Ising model on the tetragonal lattice of chains, with J₁, J₂, J₃, J₃′ and J₄

The infinite tetragonal lattice of chains consists of the integer points (x, y, z), with metric R² = 3x² + 3y² + z². Each site has a spin σ = ±1, and H = Σ J σᵢσⱼ, counting each pair once, with couplings labelled by symmetry class.

class | R² | example | pairs per site
1 | 1 | (0,0,0) to (0,0,1) | 1
2 | 3 | (0,0,0) to (1,0,0) | 2
3 | 4 | (0,0,0) to (1,0,1), Δz = ±1 | 4
3′ | 4 | (0,0,0) to (0,0,2), Δz = ±2 | 1
4 | 6 | (0,0,0) to (1,1,0) | 2

Bound the ground-state energy per site, E₀, for (J₁, J₂, J₃, J₃′, J₄) = (3, −3, −3, 2, 2), (3, 1, 2, 2, 2), (5, 3, 2, 2, 1), (10, −4, −2, 3, −3) and (3, 2, 2, 1, −1).

With spatial averages C = ⟨σᵢσⱼ⟩, the energy per site is E = J₁C₁ + 2J₂C₂ + 4J₃C₃ + J₃′C₃′ + 2J₄C₄. An inequality that holds in every state of a small cluster can be averaged over all the cluster's symmetry images. That makes it a linear constraint on these moments in any configuration, periodic or not. Below, a, b, c, … are the values on a cluster's sites, in order, and brackets give the classes of their pairs. Each step adds a constraint that the last optimum violates, and minimizes E again. The steps were picked from a wider search, with the final certificate known.

For (3, −3, −3, 2, 2), E = 3C₁ − 6C₂ − 12C₃ + 2C₃′ + 4C₄. Term by term, E ≥ −27 at the moments (C₁, C₂, C₃, C₃′, C₄) = (−1, 1, 1, −1, −1).
On the triangle a (1,0,0), b (0,1,0), c (0,0,1) [ac, bc in class 3; ab in 4], ⟨(a+b−c)²⟩ = 3 − 4C₃ + 2C₄ ≥ 1, as the sum is odd, so L₁ = 1 − 2C₃ + C₄ ≥ 0. It was −2 at the last optimum; now linear programming gives E ≥ −19 at (−1, 1, 1, −1, 1).
On the right triangle a (0,0,0), b (1,0,0), c (0,0,1) [ac in 1; ab in 2; bc in 3], (a−b+c)² ≥ 1 gives L₂ = 1 + C₁ − C₂ − C₃ ≥ 0. It was −2; now E ≥ −13 at (1, 1, 1, −1, 1).
On (0,0,0), (1,0,1), (0,0,2) [ab, bc in 3; ac in 3′], (a−b+c)² ≥ 1 gives L₃ = 1 − 2C₃ + C₃′ ≥ 0. It was −2; now E ≥ −12 at (0, 1, 0, −1, −1).
On (0,0,0), (1,0,0), (0,1,0) [ab, ac in 2; bc in 4], (b+c−a)² ≥ 1 gives L₄ = 1 − 2C₂ + C₄ ≥ 0. It was −2; now E ≥ −9 at (−1, 0, 0, −1, −1).
The certificate is E + 9 = (5/2)L₁ + 3L₂ + 2L₃ + (3/2)L₄, in which no term is negative. From above, a search of periodic cells suggests σ = +1 everywhere. Per cell 0 of 1, 0 of 2, 0 of 4, 0 of 1 and 0 of 2 pairs are antiparallel, and the moments are (1, 1, 1, 1, 1), so E₀ = −9.
Relative to the ordering energy (a uniformly random configuration’s energy minus this one’s), 9, the gap went 200%, 111%, 44%, 33%, 0, and dropping one constraint reopens it to 56% (L₁), 67% (L₂), 44% (L₃) or 33% (L₄).

For (3, 1, 2, 2, 2), E = 3C₁ + 2C₂ + 8C₃ + 2C₃′ + 4C₄. With L₁ to L₄, E ≥ −19 at (−1, −1, −1, −1, −1).
On the sites of L₁, (a+b+c)² ≥ 1 gives L₅ = 1 + 2C₃ + C₄ ≥ 0. It was −2; now E ≥ −11 at (−1, −1, −1, −1, 1).
On (0,0,0), (0,0,1), (0,0,2) [ab, bc in 1; ac in 3′], (a+b+c)² ≥ 1 gives L₆ = 1 + 2C₁ + C₃′ ≥ 0. It was −2; now E ≥ −8 at (0, −1, −1, −1, 1).
On the sites of L₃, (a+b+c)² ≥ 1 gives L₇ = 1 + 2C₃ + C₃′ ≥ 0. It was −2, but (0, −1, 0, −1, −1) still reaches −8.
On the sites of L₄, (a+b+c)² ≥ 1 gives L₈ = 1 + 2C₂ + C₄ ≥ 0. It was −2; now E ≥ −7 at (−1, −1, −1, 1, 1).
On the sites of L₂, (a+b+c)² ≥ 1 gives L₉ = 1 + C₁ + C₂ + C₃ ≥ 0. It was −2; now E ≥ −19/3 at (−1/3, −1/3, −1/3, −1/3, −1/3).
On a (0,0,−1), b (0,0,0), c (1,0,0), d (0,1,0), e (0,0,1) [ab, be in 1; bc, bd in 2; ac, ad, ce, de in 3; ae in 3′; cd in 4], ⟨(a+b+c+d+e)²⟩ = 5 + 4C₁ + 4C₂ + 8C₃ + 2C₃′ + 2C₄ ≥ 1, so L₁₀ = 2 + 2C₁ + 2C₂ + 4C₃ + C₃′ + C₄ ≥ 0. It was −4/3; now E ≥ −6 at (0, 0, 0, −1, −1).
The certificate is E + 6 = (1/2)L₄ + L₅ + (3/2)L₁₀ + (1/2)(1 + C₃′) + (1 + C₄). Take σ = −1 only where 2y + z ≡ 0, 1 mod 4 (4-site cell). Per cell 2 of 4, 4 of 8, 8 of 16, 4 of 4 and 8 of 8 pairs are antiparallel, which matches the optimum, so E₀ = −6.
Relative to the ordering energy, 6, the gap went 217%, 83%, 33%, 33%, 17%, 5.6%, 0, and dropping one constraint reopens it to 17% (L₅) or 5.6% (L₁₀). Dropping just L₄ costs nothing. For general couplings the multipliers are (J₁ − 2J₂)/2 on L₄, 2J₃ − J₁ on L₅, J₁/2 on L₁₀, (2J₃′ − J₁)/2 on (1 + C₃′) and J₂ − 2J₃ + 2J₄ on (1 + C₄). Varying J₃ alone, the proof holds for 3/2 ≤ J₃ ≤ 5/2.

For (5, 3, 2, 2, 1), E = 5C₁ + 6C₂ + 8C₃ + 2C₃′ + 2C₄. With L₁ to L₁₀, E ≥ −6 at (0, −1, 0, −1, 1).
The certificate is E + 6 = (1/4)L₃ + (1/4)L₈ + (3/2)L₉ + (7/4)L₁₀ + (1/2)(1 + C₂). Take σ = −1 only where 2x + 2y + z ≡ 0, 1 mod 4 (4-site cell). Per cell 2 of 4, 8 of 8, 8 of 16, 4 of 4 and 0 of 8 pairs are antiparallel, which matches the optimum, so E₀ = −6.
Relative to the ordering energy, 6, dropping one constraint reopens the gap to 5.6% (L₈), 17% (L₉) or 28% (L₁₀). Dropping just L₃ costs nothing. As C₃ = −(1/4)L₃ − (1/4)L₈ − (1/2)L₉ + (1/4)L₁₀ + (1/2)(1 + C₂), any configuration within ε of E₀ has −ε ≤ C₃ ≤ ε.

For (10, −4, −2, 3, −3), E = 10C₁ − 8C₂ − 8C₃ + 3C₃′ − 6C₄. With L₁ to L₁₀, E ≥ −17 at (0, 1, 0, −1, 1).
The certificate is E + 17 = 8L₂ + L₆ + 2(1 + C₃′) + 6(1 − C₄). Take σ = −1 only where z ≡ 0, 1 mod 4 (4-site cell). Per cell 2 of 4, 0 of 8, 8 of 16, 4 of 4 and 0 of 8 pairs are antiparallel, which matches the optimum, so E₀ = −17.
Relative to the ordering energy, 17, dropping one constraint reopens the gap to 71% (L₂) or 12% (L₆). The simpler choice of σ = −1 only where z ≡ 0 mod 2 (2-site cell) has moments (−1, 1, −1, 1, 1), so the certificate's nonzero term is 1 + C₃′ = 2, and it lies 2·2 = 4 above the lower bound.

For (3, 2, 2, 1, −1), E = 3C₁ + 4C₂ + 8C₃ + C₃′ − 2C₄. With L₁ to L₁₀, E ≥ −10 at (1, −1, −1, 1, 1).
The certificate is E + 10 = L₇ + 3L₉ + (1 + C₂) + 3(1 + C₃) + 2(1 − C₄). Take σ = −1 only where x + y ≡ 0 mod 2 (2-site cell). Per cell 0 of 2, 4 of 4, 8 of 8, 0 of 2 and 0 of 4 pairs are antiparallel, which matches the optimum, so E₀ = −10.
For general couplings the multipliers are J₃′ on L₇, J₁ on L₉, 2J₂ − J₁ on (1 + C₂), 4J₃ − J₁ − 2J₃′ on (1 + C₃) and −2J₄ on (1 − C₄). Varying J₃′ alone, the proof holds for 0 ≤ J₃′ ≤ 5/2. Above 5/2 the structure is beaten by σ = −1 only where 2x + 2y + z ≡ 0, 1 mod 4 (4-site cell), with moments (0, −1, 0, −1, 1).

The searches whose results were kept took 1 s.